Anticommuting sets for the Majorana–Hubbard model on a graph of six sites and eight bonds

The γᵢ are Hermitian, with γᵢγⱼ + γⱼγᵢ = 2δᵢⱼ, and act on 8 states, of both fermion parities. A string is a Hermitian product such as iγ₁γ₂, and squares to 1. Enclose the lowest eigenvalue E₀ of
  (a) H = −iγ₁γ₂ + iγ₂γ₃ − iγ₂γ₄ + 2iγ₃γ₄ + iγ₃γ₅ + 2iγ₄γ₅ + 2iγ₄γ₆ − iγ₅γ₆ − γ₁γ₂γ₄γ₆
  (b) H = iγ₁γ₂ + iγ₂γ₃ + iγ₂γ₄ + iγ₃γ₄ + iγ₃γ₅ + iγ₄γ₅ + iγ₄γ₆ + iγ₅γ₆ + γ₁γ₂γ₃γ₄ + γ₁γ₂γ₄γ₆ + γ₂γ₃γ₄γ₅ + γ₂γ₃γ₄γ₆

Bounds are rounded outwards (lower ones down, upper ones up). Percentages come from the rounded numbers as printed.

(a) Giving each term its own lowest eigenvalue, E₀ ≥ −12. These terms anticommute:
  iγ₁γ₂ with iγ₂γ₃, iγ₂γ₄
  iγ₂γ₃ with iγ₂γ₄, iγ₃γ₄, iγ₃γ₅, γ₁γ₂γ₄γ₆
  iγ₂γ₄ with iγ₃γ₄, iγ₄γ₅, iγ₄γ₆
  iγ₃γ₄ with iγ₃γ₅, iγ₄γ₅, iγ₄γ₆, γ₁γ₂γ₄γ₆
  iγ₃γ₅ with iγ₄γ₅, iγ₅γ₆
  iγ₄γ₅ with iγ₄γ₆, iγ₅γ₆, γ₁γ₂γ₄γ₆
  iγ₄γ₆ with iγ₅γ₆
  iγ₅γ₆ with γ₁γ₂γ₄γ₆
A sum Σ aP of mutually anticommuting strings squares to Σ a², so it is at least −√(Σ a²). Splitting the terms into such groups,
  iγ₂γ₃ + iγ₃γ₅ ≥ −√(1 + 1) = −√2
  −iγ₂γ₄ + 2iγ₃γ₄ + 2iγ₄γ₅ + 2iγ₄γ₆ ≥ −√(1 + 4 + 4 + 4) = −√13
  −γ₁γ₂γ₄γ₆ − iγ₅γ₆ ≥ −√(1 + 1) = −√2
  −iγ₁γ₂ ≥ −1
and E₀ ≥ −1 − 2√2 − √13 ≥ −7.4340.

Putting a = ⟨P⟩ gives Σ⟨P⟩² ≤ 1 on any such set. These inequalities can be added with weights, even where the sets overlap. The weighted sets
  3 × {iγ₁γ₂, iγ₂γ₃, iγ₂γ₄}
  3 × {iγ₂γ₃, iγ₃γ₄, iγ₃γ₅}
  8 × {iγ₂γ₄, iγ₃γ₄, iγ₄γ₅, iγ₄γ₆}
  1 × {iγ₃γ₅, iγ₄γ₅, iγ₅γ₆}
  4 × {iγ₄γ₅, iγ₅γ₆, γ₁γ₂γ₄γ₆}
add up to 3⟨iγ₁γ₂⟩² + 6⟨iγ₂γ₃⟩² + 11⟨iγ₂γ₄⟩² + 11⟨iγ₃γ₄⟩² + 4⟨iγ₃γ₅⟩² + 13⟨iγ₄γ₅⟩² + 8⟨iγ₄γ₆⟩² + 5⟨iγ₅γ₆⟩² + 4⟨γ₁γ₂γ₄γ₆⟩² ≤ 19. By Cauchy–Schwarz, with each squared coupling divided by its coefficient in that sum,
  ⟨H⟩² ≤ 19·(1/3 + 1/6 + 1/11 + 4/11 + 1/4 + 4/13 + 4/8 + 1/5 + 1/4) = 66899/1430,
so E₀ ≥ −6.8398.

For an upper bound, start from the state with iγ₁γ₂ = 1, iγ₃γ₅ = iγ₄γ₆ = −1. With c = cos θ and s = sin θ, U = exp(iθG/2) has U†PU = cP + i·sPG if P anticommutes with G. Apply U in turn for
  G = iγ₃γ₆, c₁ = 4/5, s₁ = 3/5
  G = iγ₅γ₆, c₂ = 15/17, s₂ = −8/17
  G = iγ₂γ₆, c₃ = 12/13, s₃ = −5/13
  G = iγ₁γ₃, c₄ = 40/41, s₄ = 9/41
Only products of the fixed strings have nonzero means in the starting state, so ⟨iγ₁γ₂⟩ = c₃c₄ − c₁s₂s₃s₄ = 192/221, ⟨iγ₂γ₃⟩ = −c₁s₂s₃c₄ − c₃s₄ = −76/221, ⟨iγ₂γ₄⟩ = −c₁c₂s₃ = 60/221, ⟨iγ₃γ₄⟩ = −s₁c₄ = −24/41, ⟨iγ₃γ₅⟩ = −c₁c₂c₄ = −480/697, ⟨iγ₄γ₅⟩ = c₁s₂ = −32/85, ⟨iγ₄γ₆⟩ = −c₁c₂c₃ = −144/221, ⟨iγ₅γ₆⟩ = s₁c₃ = 36/65, ⟨γ₁γ₂γ₄γ₆⟩ = c₁c₂c₄ = 480/697. This gives ⟨H⟩ = −192/221 − 76/221 − 60/221 + 2·(−24/41) − 480/697 + 2·(−32/85) + 2·(−144/221) − 36/65 − 480/697 ≤ −6.6421.

Hence −6.8398 ≤ E₀ ≤ −6.6421, a gap of 3.0% of the trial energy's depth below the spectrum's mean (at 0). Numerically (uncertified) E₀ ≈ −6.7034, so the lower bound has 69% of the slack. In the numerical ground state the sets have Σ⟨P⟩² ≈ 0.99, 0.90, 0.99, 0.96, 0.96. Equality in the bound would need, among other things, ⟨iγ₂γ₃⟩ ≈ −0.46, ⟨iγ₄γ₅⟩ ≈ −0.43 and ⟨iγ₅γ₆⟩ ≈ 0.56, where that state has −0.33, −0.40 and 0.53.

(b) Term by term, E₀ ≥ −12. These terms anticommute:
  iγ₁γ₂ with iγ₂γ₃, iγ₂γ₄, γ₂γ₃γ₄γ₅, γ₂γ₃γ₄γ₆
  iγ₂γ₃ with iγ₂γ₄, iγ₃γ₄, iγ₃γ₅, γ₁γ₂γ₄γ₆
  iγ₂γ₄ with iγ₃γ₄, iγ₄γ₅, iγ₄γ₆
  iγ₃γ₄ with iγ₃γ₅, iγ₄γ₅, iγ₄γ₆, γ₁γ₂γ₄γ₆
  iγ₃γ₅ with iγ₄γ₅, iγ₅γ₆, γ₁γ₂γ₃γ₄, γ₂γ₃γ₄γ₆
  iγ₄γ₅ with iγ₄γ₆, iγ₅γ₆, γ₁γ₂γ₃γ₄, γ₁γ₂γ₄γ₆, γ₂γ₃γ₄γ₆
  iγ₄γ₆ with iγ₅γ₆, γ₁γ₂γ₃γ₄, γ₂γ₃γ₄γ₅
  iγ₅γ₆ with γ₁γ₂γ₄γ₆, γ₂γ₃γ₄γ₅, γ₂γ₃γ₄γ₆
  γ₁γ₂γ₃γ₄ with γ₁γ₂γ₄γ₆, γ₂γ₃γ₄γ₅, γ₂γ₃γ₄γ₆
  γ₁γ₂γ₄γ₆ with γ₂γ₃γ₄γ₆
  γ₂γ₃γ₄γ₅ with γ₂γ₃γ₄γ₆
Grouping the terms,
  iγ₁γ₂ + iγ₂γ₃ + iγ₂γ₄ ≥ −√(1 + 1 + 1) = −√3
  iγ₃γ₄ + iγ₃γ₅ ≥ −√(1 + 1) = −√2
  γ₁γ₂γ₃γ₄ + iγ₄γ₅ + γ₁γ₂γ₄γ₆ + γ₂γ₃γ₄γ₆ ≥ −√(1 + 1 + 1 + 1) = −2
  γ₂γ₃γ₄γ₅ + iγ₄γ₆ + iγ₅γ₆ ≥ −√(1 + 1 + 1) = −√3
and E₀ ≥ −2 − √2 − 2√3 ≥ −6.8784.

The weighted sets
  3 × {iγ₁γ₂, iγ₂γ₃, iγ₂γ₄}
  2 × {iγ₂γ₃, iγ₃γ₄, iγ₃γ₅}
  2 × {iγ₂γ₄, iγ₃γ₄, iγ₄γ₅, iγ₄γ₆}
  3 × {iγ₄γ₆, γ₁γ₂γ₃γ₄, γ₂γ₃γ₄γ₅}
  1 × {iγ₁γ₂, γ₂γ₃γ₄γ₅, γ₂γ₃γ₄γ₆}
  1 × {iγ₄γ₅, γ₁γ₂γ₃γ₄, γ₁γ₂γ₄γ₆, γ₂γ₃γ₄γ₆}
  2 × {iγ₃γ₅, iγ₄γ₅, iγ₅γ₆, γ₂γ₃γ₄γ₆}
  3 × {iγ₄γ₅, iγ₅γ₆, γ₁γ₂γ₄γ₆, γ₂γ₃γ₄γ₆}
add up to 4⟨iγ₁γ₂⟩² + 5⟨iγ₂γ₃⟩² + 5⟨iγ₂γ₄⟩² + 4⟨iγ₃γ₄⟩² + 4⟨iγ₃γ₅⟩² + 8⟨iγ₄γ₅⟩² + 5⟨iγ₄γ₆⟩² + 5⟨iγ₅γ₆⟩² + 4⟨γ₁γ₂γ₃γ₄⟩² + 4⟨γ₁γ₂γ₄γ₆⟩² + 4⟨γ₂γ₃γ₄γ₅⟩² + 7⟨γ₂γ₃γ₄γ₆⟩² ≤ 17. By Cauchy–Schwarz,
  ⟨H⟩² ≤ 17·(1/4 + 1/5 + 1/5 + 1/4 + 1/4 + 1/8 + 1/5 + 1/5 + 1/4 + 1/4 + 1/4 + 1/7) = 12223/280,
so E₀ ≥ −6.6071.

For an upper bound, start from the state with iγ₁γ₂ = iγ₃γ₄ = iγ₅γ₆ = −1. Apply U in turn for
  G = iγ₁γ₃, c₁ = 15/17, s₁ = −8/17
  G = iγ₄γ₅, c₂ = 15/17, s₂ = −8/17
  G = iγ₁γ₄, c₃ = 4/5, s₃ = −3/5
  G = γ₁γ₃γ₄γ₆, c₄ = 12/13, s₄ = −5/13
Then ⟨iγ₁γ₂⟩ = −c₁c₃c₄ − s₁s₂c₃s₄ = −2192/3757, ⟨iγ₂γ₃⟩ = s₁c₄ − c₁s₂s₄ = −2232/3757, ⟨iγ₂γ₄⟩ = c₁s₃c₄ + s₁s₂s₃s₄ = −1644/3757, ⟨iγ₃γ₄⟩ = −c₁c₂c₃ = −180/289, ⟨iγ₃γ₅⟩ = −c₁s₂c₄ − s₁s₄ = 760/3757, ⟨iγ₄γ₅⟩ = s₁s₂s₃c₄ − c₁s₃s₄ = −6129/18785, ⟨iγ₄γ₆⟩ = s₂c₃ = −32/85, ⟨iγ₅γ₆⟩ = ⟨γ₁γ₂γ₃γ₄⟩ = −c₂c₄ = −180/221, ⟨γ₁γ₂γ₄γ₆⟩ = c₁s₂c₄ + s₁s₄ = −760/3757, ⟨γ₂γ₃γ₄γ₅⟩ = −s₂s₃ = −24/85, ⟨γ₂γ₃γ₄γ₆⟩ = −s₁s₂c₃c₄ + c₁c₃s₄ = −8172/18785. This gives ⟨H⟩ = −2192/3757 − 2232/3757 − 1644/3757 − 180/289 + 760/3757 − 6129/18785 − 32/85 − 180/221 − 180/221 − 760/3757 − 24/85 − 8172/18785 ≤ −5.2870.

Hence −6.6071 ≤ E₀ ≤ −5.2870, a gap of 25% of the trial energy's depth below the spectrum's mean (at 0). Numerically E₀ ≈ −5.4069, so the lower bound has 91% of the slack. In the ground state the sets have Σ⟨P⟩² ≈ 0.92, 0.92, 0.86, 0.94, 0.79, 0.98, 0.98, 0.98. Equality in the bound would need, among other things, ⟨iγ₃γ₅⟩ ≈ −0.64, ⟨γ₁γ₂γ₄γ₆⟩ ≈ −0.64 and ⟨γ₂γ₃γ₄γ₅⟩ ≈ −0.64, where that state has 0.35, −0.35 and −0.47.